Delsarte–Yudin and Cohn–Woo three-point bounds for 29 axes on ℝP⁵ with the frame potential (1 − r²)⁴

N = 29 undirected axes in ℝ⁶ act as classical particles. Two at an angle θ have the distance r = sin θ. The energy E sums (1 − r²)⁴ over all 406 pairs, and E₀ is its minimum.

Bounds are rounded outwards (lower ones down, upper ones up). The percentages that pairs and triples leave or close come from the printed bounds.

With t = cos²θ, a pair has f(t) = t⁴. The zonal polynomials of ℝP⁵ are P₁ = (6t − 1)/5, P₂ = (80t² − 48t + 3)/35, P₃ = (112t³ − 120t² + 30t − 1)/21, P₄ = (2304t⁴ − 3584t³ + 1680t² − 240t + 5)/165, … By the addition theorem, each structure factor S_k = 1 + (2/29) Σ_pairs P_k(t) is a sum of squares. For h = Σ c_k P_k,
E = 420.5 c₀ − 14.5 h(1) + Σ_pairs (f − h) + 14.5 Σ_(k≥1) c_k S_k,
so E₀ ≥ 420.5 c₀ − 14.5 h(1) if h ≤ f and c₁, c₂, … ≥ 0.

Where should h touch f? The uniform moments are ⟨t^j⟩ = 1/6, 1/16, 1/32, … If S₁ to S_m vanished, a particle's 28 partners would have Σ t^j = 29⟨t^j⟩ − 1 = 23/6, 13/16, −3/32, … up to j = m. Rule m, the Gauss or Radau quadrature for these sums, puts w partners at each root t of a polynomial. As f's derivatives are nonnegative, its Hermite interpolant there is an h ≤ f. Each has c_k ≥ 0, and proves E₀ ≥ 14.5 Σ w f. The last column is the rule's own 1 + Σ w P_(m+1)(t), which no real configuration can make negative. All entries are calculated from the unrounded t and w.
m | polynomial | t (w) | f(t) | lower bound | S_(m+1)
1 | 168t − 23 | 0.137 (28) | 0.0003513 | 0.142 | −0.66
2 | t(184t − 39) | 0 (9.91), 0.212 (18.09) | 0, 0.002018 | 0.529 | 1.4
At m = 3, 640t² + 456t − 81 has a root outside (0, 1). Rule 2 has S₄ = 1.3, S₅ = 0.39, S₆ = 1.5, S₇ = 0.82, S₈ = 0.95, and nothing negative up to k = 14, so by duality those degrees add nothing.

For an explicit h of degree 2, round the nodes to 0, 0.2, 0.2 (doubled where h is tangent). Calculated unrounded and shown to 5 decimals, f's divided differences are
order 0: 0, 0.0016, 0.0016
order 1: 0.008, 0.032
order 2: 0.12
h = 0.008t + 0.12t(t − 0.2)
= −0.016t + 0.12t²
= 0.00483 + 0.04667 P₁ + 0.0525 P₂.
Here f − h = t(t − 0.2)² f⁽³⁾(ξ)/6 ≥ 0, h(1) = 0.104 and E₀ ≥ 0.52.

Could real particles follow rule 2? Call its shells A, B. The polynomials ℓ_a = Σ ℓ_ak P_k that are 1 on shell a and 0 on the others are 0.2137 − 3.9316 P₁, 0.7863 + 3.9316 P₁. Sums of their products would be uniform averages, so a pair in shell c, at t, would carry 29 Σ ℓ_ak ℓ_bk P_k(t)/n_k − ℓ_a(1)δ_bc − ℓ_b(1)δ_ac triangles with the other sides a and b, where n_k = 1, 20 counts harmonics. The table uses the unrounded t and ℓ.
ab on c | Gram determinant (best signs) | count
AA on A | 1 | 4.277
AB on A | 0.788 | 4.637
BB on A | 0.576 | 13.448
AA on B | 0.788 | 2.542
AB on B | 0.576 | 7.372
BB on B | 0.559 | 9.713
The counts aren't all integers.

For three distinct particles x, y, z let u = x·y, v = x·z, p = y·z − uv and q = (1 − u²)(1 − v²). The zonal polynomials of the azimuths about x become Q₀ = 1, Q₁ = p, Q₂ = (5p² − q)/4, Q₃ = (7p³ − 3pq)/4, Q₄ = (21p⁴ − 14p²q + q²)/8, Q₅ = (33p⁵ − 30p³q + 5pq²)/8, … Averaged over triples, for i, j of the parity of k, M_k[i, j] = 27⟨u^i v^j Q_k⟩ + ⟨u^(i+j) (1 − u²)^k⟩ is positive semidefinite, by the same addition theorem, and the Gram determinant requires q ≥ p². A semidefinite program adds this up to total degree D, and interval arithmetic verifies its bound (D = 24 lost precision and is left out).
D | moments | nearest shells t (w) with w > 0.06, uncertified | lower bound | seconds
8 | 14 | 0 (9.9), 0.21 (18.1) | no gain | 0.2
12 | 33 | 0 (9.9), 0.21 (18.1) | no gain | 0.3
16 | 63 | 0 (9.9), 0.21 (18.1) | no gain | 0.9
20 | 107 | 0.002 (10), 0.2 (14.6), 0.24 (3.4) | 0.543 | 7.5

The best of 1000 numerical descents has, numerically, 10 kinds of site, with t from 0 to 0.294. Its verified energy gives 0.543 ≤ E₀ ≤ 0.651. Pairs alone leave 19% of the upper bound. Triples close 0% of that at D = 8, 0% at D = 12, 0% at D = 16 and 11.5% at D = 20, leaving 17%.

At D = 20 the gain over pairs (uncertified) stays above 95% without q ≥ p². These tests don't cover the other constraints. S₁ to S₄ are 0, 0, 1.4, 1.3 in the relaxed optimum (where 0 means under 10⁻⁴) and 0.0034, 0.027, 1.4, 1.2 in the trial. On the trial, the certificate's slack comes from M₈ (25%), M₃ (24%), penalized triangles (20%), M₄ (15%), M₅ (8%), M₂ (6%) and smaller terms (2%).